Quantum Max Cut on a graph with 5 vertices and 9 edges, with weights

On 5 qubits, hᵢⱼ = (1 − SWAPᵢⱼ)/2 projects on a singlet. Bound the top eigenvalue λ of Σ w hᵢⱼ over the 9 edges:
w = 3 on 2–4, 2–5, 4–5
w = 2 on 1–2, 1–4, 1–5, 2–3, 3–4, 3–5

Bounds are rounded outwards (lower ones down, upper ones up). Percentages come from the printed bounds, and the share of λ that the matching achieves is rounded down.

Any state's score bounds λ from below. A maximum cut, {1,3,5} | {2,4}, misses 1–5, 2–4, 3–5, and scores 14/2 as a product state. Singlets on the matching 1–2, 4–5 leave 1/4 on the other edges, and score 5 + 16/4 = 9.

From above, a star of d edges has Σh ≤ (d+1)/2, so the positive parts of 2⟨h⟩ − 1 form a fractional matching. Its dual, yᵢ + yⱼ ≥ w with y = 3/2 on {2,4,5} and 1/2 on {1,3}, gives λ ≤ (21 + 5.5)/2 = 13.25.

Squares of Hermitian operators are nonnegative, and expand by h² = h and {hᵢⱼ, hᵢₖ} = (hᵢⱼ + hᵢₖ − hⱼₖ)/2. Images are under the 12 symmetries generated by (4 5), (2 4) and (1 3).
  (5 − 2(h₁₂ + h₂₃) − 3(h₂₄ + h₂₅))² = 25 − 8(h₁₂ + h₂₃) − 10.5(h₂₄ + h₂₅) − 2h₁₃ − 3(h₁₄ + h₁₅ + h₃₄ + h₃₅) − 4.5h₄₅, weight 7, 3 images
  (10 − 5(h₁₂ + h₂₃) − 6(h₂₄ + h₂₅))² = 100 − 32.5(h₁₂ + h₂₃) − 36(h₂₄ + h₂₅) − 12.5h₁₃ − 15(h₁₄ + h₁₅ + h₃₄ + h₃₅) − 18h₄₅, weight 8, 3 images
The weighted sum is ≥ 0, with constant 3×7×25 + 3×8×100 = 2925. Dropping non-edges, each coefficient of −h should reach 299w:
  1–2, 1–4, 1–5, 2–3, 3–4, 3–5: 7×8 + 2×7×3 + 8×32.5 + 2×8×15 = 598
  2–4, 2–5, 4–5: 2×7×10.5 + 7×4.5 + 2×8×36 + 8×18 = 898.5
So λ ≤ 2925/299 < 9.7827.

Diagonalization certifies 9.49999 ≤ λ ≤ 9.50001. Measured from the lower end, the stars are 39% off and these squares 3.0%. At level k of a hierarchy, a semidefinite program finds the best sum of squares of degree-k polynomials in Paulis or swaps:
  Pauli level 1 (3 moments): λ ≤ 10.6251, 12% off
  swap level 1 (6 moments): λ ≤ 9.7413, 2.5% off
  Pauli level 2 (6 moments): λ ≤ 9.5595, 0.63% off
  swap level 2 (6 moments): λ ≤ 9.50001, <0.001% off

Uncertified ⟨h⟩ at swap level 1 (in brackets, one of several top eigenstates, symmetrized), for one edge of each symmetry class: 0.45 (0.42) on 1–2, 0.48 (0.50) on 2–4. The relaxation puts 4.155 on the 10 pairs within {1…5}, where a total spin ≥ 1/2 allows (5 − 1)(5 + 3)/8 = 4. That constraint alone gives 9.50001, closing over 99% of the gap.

Total spin 5/2 scores 0. For each lower total spin S, the top eigenvalue, and its bound from swap level 1 with ⟨hS²⟩ = S(S+1)⟨h⟩ imposed:
  S = 3/2, irrep [4,1], dimension 5 − 1 = 4: 6.5; bound 6.501
  S = 1/2, irrep [3,2], dimension 10 − 5 = 5: 9.5; bound 9.501
Only S = 1/2 has a bound reaching λ.

By the printed squares alone, the matching achieves 9/9.7827 ≥ 91.9% of λ.